Choosing moments to bound the energy of an acyclic C₁₄H₁₆ non-Kekulé diradical in the Hubbard model

The molecule is C₁₄H₁₆, with the SMILES [CH2]C(=C)C(C=C([CH2])C=C)=CC(=C)C=C. Its 14 carbons, numbered in that order, have one π orbital each, and the 13 bonds are 1–2–3, 4–5–6–7, 8–9, 10–11–12, 13–14, 2–4, 4–10, 6–8 and 11–13. The Hamiltonian is H = −t Σ hᵢⱼ + U Σ nᵢ↑nᵢ↓, where hᵢⱼ = Σσ (c†ᵢσ cⱼσ + h.c.) hops along a bond. Here t = 1 and U = 1, so energies are in units of t.

E₀ is the lowest energy of this finite lattice model with 14 π electrons. Which of nine families of constraints raise a lower bound on it most cheaply?

Bounds are rounded outwards (lower ones down, upper ones up). Unless stated otherwise, gaps and percentages come from the printed numbers.

The Hückel levels are ±2.214, ±1.848, ±1.675, ±1, ±0.765, ±0.539 and 0 (twice), so 14 free electrons leave an open shell, with two in the two orbitals at 0, at a total of −16.08. With the interaction, the best determinant found, which breaks spin symmetry with |n↑ − n↓| up to 0.58, gives E₀ ≤ −12.81397, and a matrix-product state of bond dimension 200 gives E₀ ≤ −13.08238. Their difference, 0.26841, serves as the correlation energy.

A ground state makes the matrix ⟨A†B⟩ positive semidefinite for A, B in any list of operators, and has ⟨A†(Σnᵢ − 14)⟩ = 0, so the least ⟨H⟩ under these conditions is a lower bound. The first list has 1, cᵢσ, nᵢ, nᵢ↑nᵢ↓, cᵢ↑cᵢ↓, the spins Sᵢ and their adjoints. Averaging over spin rotations, particle–hole conjugation and the four permutations of the atoms that preserve H leaves 206 unknown moments, and the bound is −16.08354, which up to rounding is no better than dropping the interaction. No state has the optimal moments found. They make atom 8 empty, single and double with probabilities p₀ = 0.000, p₁ = 1.000 and p₂ = 0.000, for which Cauchy–Schwarz limits √(⟨h₆₈⟩² + ⟨h₈₉⟩²) to √(8p₁)(√p₀ + √p₂) = 0.00, yet they have √(0.796² + 1.830²) = 2.00.

At atom 2 the equations of motion are
  [c₂↑, H] = −c₁↑ − c₃↑ − c₄↑ + n₂↓c₂↑,
  [n₂↓c₂↑, H] = n₂↓c₂↑ − (n₂↓c₁↑ − S⁻₂c₁↓ + c†₁↓c₂↑c₂↓) − (n₂↓c₃↑ − S⁻₂c₃↓ + c†₃↓c₂↑c₂↓) − (n₂↓c₄↑ − S⁻₂c₄↓ + c†₄↓c₂↑c₂↓).
They suggest some of these nine candidates, each taken together with adjoints, spin-rotated images and i ↔ j:
- Hubbard operators: nᵢ↓cᵢ↑ on the 14 atoms
- hops: Σσ c†ᵢσ cⱼσ on the 13 bonds
- singlet pairs: cᵢ↑cⱼ↓ − cᵢ↓cⱼ↑ on the 13 bonds
- spin-dressed electrons: Sᶻᵢcⱼ↑ + S⁻ᵢcⱼ↓ on the 13 bonds
- charge-dressed electrons: nᵢcⱼ↑ on the 13 bonds
- assisted hops: Σσ (nᵢ,−σ − ½)c†ᵢσ cⱼσ on the 13 bonds
- spin-dressed Hubbard operators: Sᶻᵢ(nⱼ↓ − ½)cⱼ↑ + S⁻ᵢ(nⱼ↑ − ½)cⱼ↓ on the 13 bonds
- distant spin dressings: Sᶻᵢcₖ↑ + S⁻ᵢcₖ↓ on the 16 pairs i, k two bonds apart
- two-site density matrices: ρ ⪰ 0 on the 13 bonds

Each round tries every candidate left. The table gives the share of the remaining gap that it closes, and in brackets the moments that it adds. Of those that close at least 2% and a third of the round's largest share, the best per added moment is kept. A row ends when its family is kept. We stop after six rounds. Figures for sets whose bounds aren't printed use unrounded values.

candidate | round 1 | round 2 | round 3 | round 4 | round 5 | round 6
Hubbard operators | 88% (60) | 81% (53)
hops | 45% (142) | 20% (142) | 0% (142) | 0% (142) | 0.1% (126) | 0.1% (126)
singlet pairs | 43% (37) | 20% (37) | 0% (37) | 0% (37) | 0% (37) | 0% (37)
spin-dressed electrons | 0% (136) | 56% (129) | 58% (197)
charge-dressed electrons | 61% (136) | 38% (129) | 19% (197) | 11% (301) | 6% (421) | 4% (525)
assisted hops | 44% (411) | 22% (404) | 0% (404) | 0% (404) | 0% (404) | 0% (388)
spin-dressed Hubbard operators | 0% (152) | 20% (145) | 15% (197) | 17% (294) | 15% (430)
distant spin dressings | 0% (174) | 8% (174) | 54% (252) | 50% (400)
two-site density matrices | 38% (7)

round | added | moments | largest block | seconds for the kept set | E₀ ≥ | gap/correlation energy
1 | two-site density matrices | 213 | 9 | 0.06 | −14.93248 | 689%
2 | Hubbard operators | 266 | 16 | 0.07 | −13.43387 | 131%
3 | spin-dressed electrons | 463 | 30 | 0.1 | −13.23022 | 55%
4 | distant spin dressings | 863 | 46 | 0.3 | −13.15651 | 28%
5 | spin-dressed Hubbard operators | 1293 | 60 | 0.8 | −13.14548 | 24%
6 | charge-dressed electrons | 1818 | 74 | 1.8 | −13.14326 | 23%

The spin-dressed electrons work together with the two-site density matrices: they raise the bound by under 0.001 in round 1, but by 1.044 in round 2. Once the Hubbard operators are in, the gain from spin-dressed electrons falls from 1.044 to 0.20365. Leaving one family out of the final set multiplies its gap by 1.01 (two-site density matrices), 4.7 (Hubbard operators), 1.57 (spin-dressed electrons), 1.91 (distant spin dressings), 1.14 (spin-dressed Hubbard operators) and 1.04 (charge-dressed electrons).

Here are some uncertified moments of the optima found, beside the symmetry-averaged trial state's. Spin correlations are left out where the energy needn't fix them yet.

moment | round 1 | round 2 | round 6 | trial state
⟨n₁↑n₁↓⟩ | 0.058 | 0.098 | 0.140 | 0.141
⟨n₂↑n₂↓⟩ | 0.058 | 0.210 | 0.219 | 0.219
⟨n₄↑n₄↓⟩ | 0.049 | 0.200 | 0.219 | 0.220
⟨n₅↑n₅↓⟩ | 0.049 | 0.150 | 0.186 | 0.195
⟨n₆↑n₆↓⟩ | 0.058 | 0.205 | 0.219 | 0.220
⟨n₇↑n₇↓⟩ | 0.058 | 0.129 | 0.161 | 0.175
⟨n₈↑n₈↓⟩ | 0.121 | 0.195 | 0.204 | 0.204
⟨h₁₂⟩ | 1.284 | 1.293 | 1.285 | 1.285
⟨h₂₄⟩ | 0.823 | 0.721 | 0.726 | 0.722
⟨h₄₅⟩ | 1.184 | 1.204 | 1.210 | 1.210
⟨h₅₆⟩ | 1.106 | 1.019 | 1.031 | 1.014
⟨h₆₇⟩ | 1.282 | 1.426 | 1.428 | 1.450
⟨h₆₈⟩ | 1.003 | 0.814 | 0.799 | 0.786
⟨h₈₉⟩ | 1.714 | 1.758 | 1.775 | 1.783
⟨S₁·S₂⟩ | – | – | −0.213 | −0.214
⟨S₂·S₄⟩ | – | – | −0.062 | −0.060
⟨S₄·S₅⟩ | – | – | −0.182 | −0.178
⟨S₅·S₆⟩ | – | – | −0.132 | −0.124
⟨S₆·S₇⟩ | – | – | −0.257 | −0.260
⟨S₆·S₈⟩ | – | – | −0.073 | −0.070

With the multipliers checked in interval arithmetic, the families kept give −13.14326 ≤ E₀ ≤ −13.08238. For other values of U, here is the bracket with the first list and Hubbard operators, and the share of it that one more family closes.

U | 2 | 4 | 8 | 16
E₀ ≤ | −10.676 | −7.361 | −4.232 | −2.207
E₀ ≥ | −11.401 | −8.583 | −5.529 | −3.094
hops | 0% | 0% | 0% | 0%
singlet pairs | 0% | 0% | 0% | 0%
spin-dressed electrons | 59% | 58% | 59% | 62%
charge-dressed electrons | 16% | 18% | 20% | 17%
assisted hops | 0% | 0% | 0% | 0%
spin-dressed Hubbard operators | 19% | 28% | 52% | 64%
distant spin dressings | 46% | 35% | 23% | 11%
two-site density matrices | 0% | 0% | 0% | 0%